The Ising ferromagnet in a field on a three-dimensional net with coordination 3, 6 and 7, from its Lee–Yang zeros

The infinite net has sites A, B, C and D in each cell (r₁,r₂,r₃). The bonds are A–B, A–C(−1,0,0), A–D(0,−1,0), B–B(0,0,1), B–C, B–C(0,−1,0), B–D, C–C(0,0,1), C–D, C–D(1,0,0), D–D(0,0,1) and their translates, where a bare letter means cell 0. Relative to all spins up, each bond of unlike spins has weight u = e^(−2βJ) = 3/4, and each down spin z = e^(−2βh) = 1/2. Bound p = lim (ln Z)/N per site.

Bounds, including that on the zeros' angle, are rounded outwards (lower ones down, upper ones up). Gaps come from the printed numbers.

By Lee and Yang all zeros lie at z = e^(iθ), so p is the mean of g(x) = ½ ln(1/4 + (1/2)x) over x = 2 − 2cos θ in [0, 4], and g's derivatives alternate in sign. The cluster expansion p = Σ bₖzᵏ gives cₖ = ⟨cos kθ⟩ = −k bₖ, and then ⟨x⟩ = 2 − 2c₁, ⟨x²⟩ = 6 − 8c₁ + 2c₂, and so on.

A cell has one site of coordination 3, two sites of coordination 6 and one site of coordination 7, eleven bonds, one triangle and seven four-rings. Expanding the density of down spins on Weitz's tree of self-avoiding walks gives, per cell of four sites:
4b₁ = u³ + 2u⁶ + u⁷, so c₁ ≈ −0.2278
4b₂ = −(1/2)u⁶ + 2u⁷ + u⁸ − 2u⁹ + 2u¹⁰ + 4u¹¹ − 3u¹² − 4u¹³ − (3/2)u¹⁴, so c₂ ≈ −0.09635
4b₃ = (1/3)u⁹ − 2u¹⁰ + 6u¹¹ + 12u¹² − 12u¹³ − 14u¹⁴ + 19u¹⁵ + 2u¹⁶ − 33u¹⁷ − (34/3)u¹⁸ + 17u¹⁹ + 14u²⁰ + (10/3)u²¹, so c₃ ≈ −0.07319
4b₄ = (11/4)u¹² + 6u¹³ − 11u¹⁴ − 2u¹⁵ + (153/2)u¹⁶ − 12u¹⁷ − 187u¹⁸ + 18u¹⁹ + 194u²⁰ − 112u²¹ − 191u²² + 152u²³ + (445/2)u²⁴ + 2u²⁵ − 99u²⁶ − 52u²⁷ − (35/4)u²⁸, so c₄ ≈ −0.06089
4b₅ = −(4/5)u¹⁵ + 15u¹⁶ + 71u¹⁷ − 29u¹⁸ − 242u¹⁹ + 268u²⁰ + 499u²¹ − 1144u²² − 1031u²³ + 1921u²⁴ + 1128u²⁵ − 2083u²⁶ − 367u²⁷ + 2392u²⁸ + 503u²⁹ − (9248/5)u³⁰ − 1116u³¹ + 312u³² + 531u³³ + 198u³⁴ + (126/5)u³⁵, so c₅ ≈ −0.03962
The next cₖ are about −0.0309, −0.0184, −0.00923.

For k = 0, 1, …, the moments mₖ = ⟨xᵏ⟩ begin 1, 80467/32768, then about 7.62993, 25.8250, 91.1705, 330.013. The means of (4 − x)xᵏ begin 50605/32768, then about 2.19270, 4.69468, 12.1297, 34.6692. These means, and the rules and series below, use the unrounded cₖ.

A Gauss, Radau or Lobatto rule replaces the spectrum by a few weighted nodes with the same moments up to order K, fixing none, one or both ends of x's range as nodes. The others are the roots of a polynomial that is orthogonal under the weight which vanishes at those ends. The rule integrates a Hermite interpolant of g, whose remainder has one sign, so rules with a node at 0 give lower bounds and the others upper bounds.
K = 1: Lobatto gives 0.3861 g(0) + 0.6139 g(4) ≈ −0.268 + 0.249, so p ≥ −0.019.
   Gauss gives g(2.456), so p ≤ 0.196.
K = 2: Radau gives 0.20966 g(0) + 0.79034 g(3.1071) ≈ −0.1453 + 0.2331, so p ≥ 0.087.
   Radau gives 0.5985 g(1.420) + 0.4015 g(4) ≈ −0.012 + 0.163, so p ≤ 0.151.
K = 3: Lobatto gives 0.13005 g(0) + 0.5509 g(2.141) + 0.31903 g(4) ≈ −0.0901 + 0.0766 + 0.1294, so p ≥ 0.115.
   Gauss, from the roots of x² − 4.4312x + 3.2517, gives 0.4068 g(0.9283) + 0.5932 g(3.503) ≈ −0.068 + 0.206, so p ≤ 0.138.
K = 4: Radau, from the roots of x² − 5.160x + 5.516, gives 0.08606 g(0) + 0.4112 g(1.512) + 0.5027 g(3.648) ≈ −0.0597 + 0.0012 + 0.1834, so p ≥ 0.1249.
   Radau, from the roots of x² − 3.45516x + 1.86582, gives 0.29934 g(0.66989) + 0.45072 g(2.7853) + 0.24994 g(4) ≈ −0.08026 + 0.11185 + 0.10134, so p ≤ 0.1330.

Gaps are relative to the last row's midpoint, p ≈ 0.130.
K | p ≥ | p ≤ | gap/p
5 | 0.1282 | 0.1314 | 2.5%
6 | 0.1294 | 0.1308 | 1.1%
7 | 0.12996 | 0.13048 | 0.40%
8 | 0.13016 | 0.13038 | 0.17%
These rules and 8 exact moments took 6 s. Up to K = 1 the lower rules don't beat the trivial p ≥ 0. The cluster expansion begins with about 0.11391 + 0.012044 + 0.0030498 + 0.00095133 ≈ 0.1300. Over a range of z, K = 8 gives:
z | p ≥ | p ≤
1/10 | 0.023290 | 0.023291
1/4 | 0.060417 | 0.060419
1/2 | 0.13016 | 0.13038
3/4 | 0.2118 | 0.2173
9/10 | 0.259 | 0.282

The magnetization is M = ⟨(3/4)/(1/4 + (1/2)x)⟩. That function's derivatives have the opposite signs, so the K = 8 rules swap sides and give 0.6932 ≤ M ≤ 0.6969. The lowest node of the upper rule for p, x = 0.305, proves that zeros come within 0.560 radians of z = 1.